The hyperfine ground state of a trapped electron with 72 nuclei

A spin 1/2, S₁, has H = Σ A S₁·I (model values, MHz) with 8 × ³⁹K (I = 3/2, A = 40), 8 × ³⁹K (I = 3/2, A = 12), 8 × ³⁹K (I = 3/2, A = 10), 12 × ¹⁹F (I = 1/2, A = 8), 12 × ¹⁹F (I = 1/2, A = 6) and 24 × ³⁵Cl (I = 3/2, A = 5). Bound the lowest energy E₀.

Bounds are rounded outwards (lower ones down, upper ones up), term by term in the sums for δ. Errors come from the printed bounds.

E₀ is at least the sum of the minima of H's parts, and for spins a ≤ b a dot product lies between −a(b+1) and ab. Nucleus by nucleus, E₀ ≥ −8×40×(1/2)×(3/2 + 1) − 8×12×(1/2)×(3/2 + 1) − 8×10×(1/2)×(3/2 + 1) − 12×8×(1/2)×(1/2 + 1) − 12×6×(1/2)×(1/2 + 1) − 24×5×(1/2)×(3/2 + 1) = −896.

Call the groups' total spins S₂ to S₇. A star of bonds has no sign problem, so by Perron–Frobenius the ground state has each at its largest size, K = 8×3/2 = 12 for S₂, 8×3/2 = 12 for S₃, 8×3/2 = 12 for S₄, 12×1/2 = 6 for S₅, 12×1/2 = 6 for S₆ and 24×3/2 = 36 for S₇. Lieb–Mattis gives its total spin, S = |12 + 12 + 12 + 6 + 6 + 36 − 1/2| = 167/2. The collinear state gives E₀ ≤ −(1/2)×(40×12 + 12×12 + 10×12 + 8×6 + 6×6 + 5×36) = −504, and group by group E₀ ≥ −40×(1/2)×(12 + 1) − 12×(1/2)×(12 + 1) − 10×(1/2)×(12 + 1) − 8×(1/2)×(6 + 1) − 6×(1/2)×(6 + 1) − 5×(1/2)×(36 + 1) = −544.5.

Slice the couplings into nested layers, each with one coupling to a sum of spins S(…):
  28 S₁·S₂ ≥ −28×(1/2)×(12 + 1) = −182
  2 S₁·S(2,3) ≥ −2×(1/2)×(24 + 1) = −25
  2 S₁·S(2,3,4) ≥ −2×(1/2)×(36 + 1) = −37
  2 S₁·S(2,3,4,5) ≥ −2×(1/2)×(42 + 1) = −43
  S₁·S(2…6) ≥ −1×(1/2)×(48 + 1) = −24.5
  5 S₁·S(2…7) ≥ −5×(1/2)×(84 + 1) = −212.5
So E₀ ≥ −524.

For spin 1/2 and A > 0 the ground state has every group up and the central spin down, mixed with single flip-flops. Its energy is −ΣAK/2 − δ, where the secular equation reads δ = Σ A²K/(2ΣAK + 2δ − A). Here 2ΣAK = 2016 and A²K = 40²×12 = 19200, 12²×12 = 1728, 10²×12 = 1200, 8²×6 = 384, 6²×6 = 216, 5²×36 = 900. The right side falls with δ, so upper and lower bounds alternate, starting from half the largest A:
  δ ≤ 20 gives δ ≥ 19200/2016 + 1728/2044 + 1200/2046 + 384/2048 + 216/2050 + 900/2051 ≥ 9.52 + 0.84 + 0.58 + 0.18 + 0.1 + 0.43 = 11.65
  δ ≥ 11.65 gives δ ≤ 19200/1999.3 + 1728/2027.3 + 1200/2029.3 + 384/2031.3 + 216/2033.3 + 900/2034.3 ≤ 9.61 + 0.86 + 0.6 + 0.19 + 0.11 + 0.45 = 11.82
  δ ≤ 11.82 gives δ ≥ 19200/1999.64 + 1728/2027.64 + 1200/2029.64 + 384/2031.64 + 216/2033.64 + 900/2034.64 ≥ 9.601 + 0.852 + 0.591 + 0.189 + 0.106 + 0.442 = 11.781
  δ ≥ 11.781 gives δ ≤ 19200/1999.562 + 1728/2027.562 + 1200/2029.562 + 384/2031.562 + 216/2033.562 + 900/2034.562 ≤ 9.603 + 0.853 + 0.592 + 0.19 + 0.107 + 0.443 = 11.788
So E₀ ≥ −(2016/4 + 11.788) = −515.788, and E₀ ≤ −515.781.

From above, couple spins of sizes a and b to c (a ⊗ b → c), step by step. In a coupled state Sᵢ acts as gᵢS(X) (projection theorem), with g = 1 at first. Joining X to Y adds the energy G times the product S(X)·S(Y), where G = Σ A gᵢgⱼ over the bonds between them:
  Align S(2,3,4,5) to 42: g = 1/7 for spin 6 and 2/7 for spin 12.
  Align S(6,7) to 42: g = 1/7 for spin 6 and 6/7 for spin 36.
  S₁ with S(2,3,4,5), 1/2 ⊗ 42 → 83/2: product (1763.75 − 0.75 − 1806)/2 = −21.5, G = 40×(2/7) + 12×(2/7) + 10×(2/7) + 8×(1/7) = 132/7, energy −2838/7; g scales by (0.75 − 21.5)/1763.75 = −1/85 and 86/85.
  S(1…5) with S(6,7), 83/2 ⊗ 42 → 167/2: product (7055.75 − 1763.75 − 1806)/2 = 1743, G = 6×(−1/85)×(1/7) + 5×(−1/85)×(6/7) = −36/595, energy −8964/85.
So E₀ ≤ −2838/7 − 8964/85 < −510.88, with S = 167/2.

Diagonalizing 7 states certifies −515.7832 ≤ E₀ ≤ −515.7831 MHz. Measured from the upper end, and relative to the 11.7831 that it gains below the collinear state, the errors are 3227% for nuclei, 244% for groups, 70% for layers, 0.042% for δ's lower bound on E₀ and 42% for the coupled state. At total Sᶻ = 167/2, ⟨Sᶻ⟩ ≈ −0.488 for S₁, 11.991 for S₂, 11.999 for S₃, 11.999 for S₄, 6.000 for S₅, 6.000 for S₆ and 36.000 for S₇, which add up to it apart from rounding.